The order of the low levels of He₃⁴⁺ beside a charge −1 (regular tetrahedron, R = 1.25 bohr)

Two electrons move in the continuum around fixed point charges: He(1), He(2), He(3) and X form a regular tetrahedron of edge R, where R = 1.25. In atomic units Ĥ = h₁ + h₂ + 1/r₁₂, with h = −∇²/2 − 2/r_He(1) − 2/r_He(2) − 2/r_He(3) + 1/r_X. Energies omit the Coulomb energy among the centres, −3·2/1.25 + 3·4/1.25 = 4.8. The point group is C3v, with He(1) at (0.36, 0.63, −0.15), He(2) at (0.36, −0.63, −0.15), He(3) at (−0.72, 0, −0.15) and X at (0, 0, 0.87). Levels are numbered 1¹A₁, 2¹A₁, … in each sector. How much of their order can be proved?

Bounds are rounded outwards (lower ones down, upper ones up). Gaps come from the printed numbers.

The states of h below −1.07 are counted by the eigenvalues above 1 of its Birman–Schwinger kernel. Expanding that in 1540 Sturmians, with a bound on the rest, shows that eigenvalue number 14 is at most 0.951, so there are only 13: 5×a₁ + 4×e. Gaussian orbitals |i⟩ approximate those, and 3×a₁ + 3×e more allow for correlation. Bounds on their residuals prove h ≥ Σ eᵢ|i⟩⟨i| − 1.07(1 − P), where P projects on all 22. These are the main ones used below, with their radius about the centre of |charge|, their mean inverse distance from each kind of centre (which shows where they sit) and their e:

orbital | √⟨r²⟩ | ⟨1/r_He(1)⟩ | ⟨1/r_X⟩ | e
1a₁ | 0.882 | 1.34 | 0.83 | −5.116
1e | 1.13 | 1.25 | 0.73 | −3.547
2a₁ | 1.64 | 0.74 | 0.65 | −2.238
3a₁ | 2.10 | 0.61 | 0.54 | −1.877
2e | 2.0 | 0.65 | 0.50 | −1.637

Without repulsion a configuration has its bare energy, the sum of its e. A state with an electron outside P is only known to lie above −5.116 − 1.07 = −6.186, a ceiling on every bound from these orbitals. Bazley's projection restores part of the repulsion: by Cauchy–Schwarz, 1/r₁₂ is at least the operator that is (Q r₁₂ Q)⁻¹ on a set Q of configurations and 0 elsewhere, so that replacement lowers every level. Here Q holds all 484 products, and the true Ĥ in the same space gives upper bounds (14 s). Each gap is relative to the level's distance below the one-electron ion at −5.115.

level | leading configuration (uncertified) | its bare energy | lower | upper | gap
1¹A₁ | (1a₁)² 97% | −5.116 − 5.116 = −10.232 | −9.201 | −9.150 | 1.3%
1³E | 1a₁ 1e over 99% | −5.116 − 3.547 = −8.663 | −7.941 | −7.926 | 0.53%
1¹E | 1a₁ 1e 94% | −5.116 − 3.547 = −8.663 | −7.602 | −7.529 | 3.0%
1³A₁ | 1a₁ 2a₁ 96% | −5.116 − 2.238 = −7.354 | −6.728 | −6.712 | 1.0%
2¹A₁ | 1a₁ 2a₁ 92% | −5.116 − 2.238 = −7.354 | −6.642 | −6.610 | 2.1%
2³A₁ | 1a₁ 3a₁ 97% | −5.116 − 1.877 = −6.993 | −6.483 | −6.463 | 1.5%
3¹A₁ | 1a₁ 3a₁ 94% | −5.116 − 1.877 = −6.993 | −6.427 | −6.378 | 3.9%
1³A₂ | (1e)² 99% | −3.547 − 3.547 = −7.094 | −6.401 | −6.384 | 1.3%
2¹E | (1e)² 52% | −3.547 − 3.547 = −7.094 | −6.353 | −6.329 | 2.0%
2³E | 1a₁ 2e 93% | −5.116 − 1.637 = −6.753 | −6.232 | −6.196 | 3.3%

The same calculation puts every other level at −6.186 or above, so exactly 3·1 + 2·2 + 3·3 + 2·6 = 28 states lie lower, counting each level's spin and spatial degeneracy. The proved order is 1¹A₁ < 1³E < 1¹E < 1³A₁ < 2¹A₁ < 2³A₁ < {3¹A₁, 1³A₂} < 2¹E < 2³E, with overlapping enclosures in braces. Repulsion puts 3¹A₁ below 2¹E, although 1a₁ 3a₁ starts 0.101 above (1e)².

Separate Temple–Lehmann bounds with correlated Gaussians narrow 1¹A₁ to [−9.15450702, −9.15449857], 1³E to [−7.9278408, −7.9277949], 1¹E to [−7.5383825, −7.5383007], 2¹A₁ to [−6.6228, −6.6168] and 3¹A₁ to [−6.4072, −6.3986].

Where one configuration makes up at least half of both a triplet and a singlet of the same symmetry, the best of these enclosures test Hund's rule. The means are those of the pure configuration in each spin:

configuration | levels | ⟨r₁₂⟩ | ⟨1/r₁₂⟩ | singlet − triplet | lower level
1a₁ 1e | 1³E, 1¹E | 1.51, 1.07 | 0.752, 1.26 | [0.3894124, 0.3895401] | triplet
1a₁ 2a₁ | 1³A₁, 2¹A₁ | 1.73, 1.56 | 0.673, 0.828 | [0.0892, 0.1112] | triplet
1a₁ 3a₁ | 2³A₁, 3¹A₁ | 2.14, 2.08 | 0.547, 0.662 | [0.0558, 0.0844] | triplet